Temple and Schur bounds for Fe₄ as a sulfide-bridged cubane

Site 1 is Fe²⁺ (s = 2); sites 2, 3, 4 are Fe³⁺ (s = 5/2). H = Σ J Sᵢ·Sⱼ over 6 bonds (model values, cm⁻¹):
J = 450 on 2–3
J = 400 on 2–4, 3–4
J = 300 on 1–4
J = 250 on 1–2, 1–3
Bound E(S), the lowest energy of total spin S, and find the ground state's spin.

Bounds are rounded outwards (lower ones down, upper ones up), and the terms of Schur's sum are rounded up. Errors and differences come from the printed numbers.

With S(…) summing spins, H is H₀ = 450 S₂·S₃ + 400 S(2,3)·S₄ + 250 S₁·S(2,3,4) plus V = 50 S₁·S₄. If S(2,3) and S(2,3,4) have spins a and b, H₀ has Kambe's levels ε = 25 a(a+1) + 75 b(b+1) + 125 S(S+1) − 6437.5. Also 50 S₁·S₄ ≥ −50×2×(5/2 + 1) = −350.

By Weyl, a sector's nth level is at least its nth ε − 350; ρ is this bound for n = 2. Its first Kambe state has ⟨H⟩ = η ≥ E, where each bond of V adds J × projection factors × the dot product of the groups it joins. V's squared elements w to other states follow from 6j symbols, and only nonzero ones are listed. Temple gives E ≥ η − Σw/(ρ − η) if η < ρ. The Schur complement gives E ≥ L if L < ρ and Σ w/(ε − 350 − L) ≤ η − L.

S = 1/2, 10 multiplets: (a, b) = (1, 3/2) at ε = −6012.5, (2, 3/2) at −5912.5, (3, 3/2) at −5762.5, (0, 5/2) at −5687.5, …
  η = −6012.5 + 50×(7/5)×(−9/2) = −6327.5, and ρ = −6262.5.
  To (1, 5/2) at −5637.5: w = 50²×14/25 = 1400
  Temple: E ≥ −6327.5 − 1400/65 ≥ −6349.04.
  Schur: L = −6331.57 works, as 1400/344.07 ≤ 4.069 ≤ 4.07.

S = 3/2, 17 multiplets: (a, b) = (2, 1/2) at ε = −5762.5, (1, 3/2) at −5637.5, (3, 1/2) at −5612.5, (2, 3/2) at −5537.5, …
  η = −5762.5 + 50×(7/3)×(−3/2) = −5937.5, and ρ = −5987.5.
  To (2, 3/2) at −5537.5: w = 50²×7 = 17500
  Temple fails, as η ≥ ρ.
  Schur: L = −6047.13 works, as 17500/159.63 ≤ 109.629 ≤ 109.63.

Diagonalization certifies −6331.1492 ≤ E(1/2) ≤ −6331.1491. Errors from that upper end, relative to η − E ≈ −6327.5 + 6331.1491 = 3.6491, with Schur and Ritz keeping the lowest Kambe states exactly:
  Weyl: ≥ −6362.5 (859%)
  Temple: ≥ −6349.04 (490%)
  1 to 3 states: ≥ −6331.57 (12%), ≤ −6327.5 (100%)
  5 states: ≥ −6331.1492 (<0.01%), ≤ −6331.1491 (<0.01%)
Second-order perturbation theory, −6327.5 − 1400/375 ≈ −6331.233, is too low by 2.3% of η − E.

For other spins Weyl gives E(5/2) ≥ −5487.5 from (2, 1/2), E(7/2) ≥ −4487.5 from (1, 3/2), E(9/2) ≥ −3037.5 from (0, 5/2), and no less for the rest. So S = 1/2 is lowest, by between −6047.13 + 6331.1491 = 284.0191 and −5937.5 + 6331.1492 = 393.6492 cm⁻¹.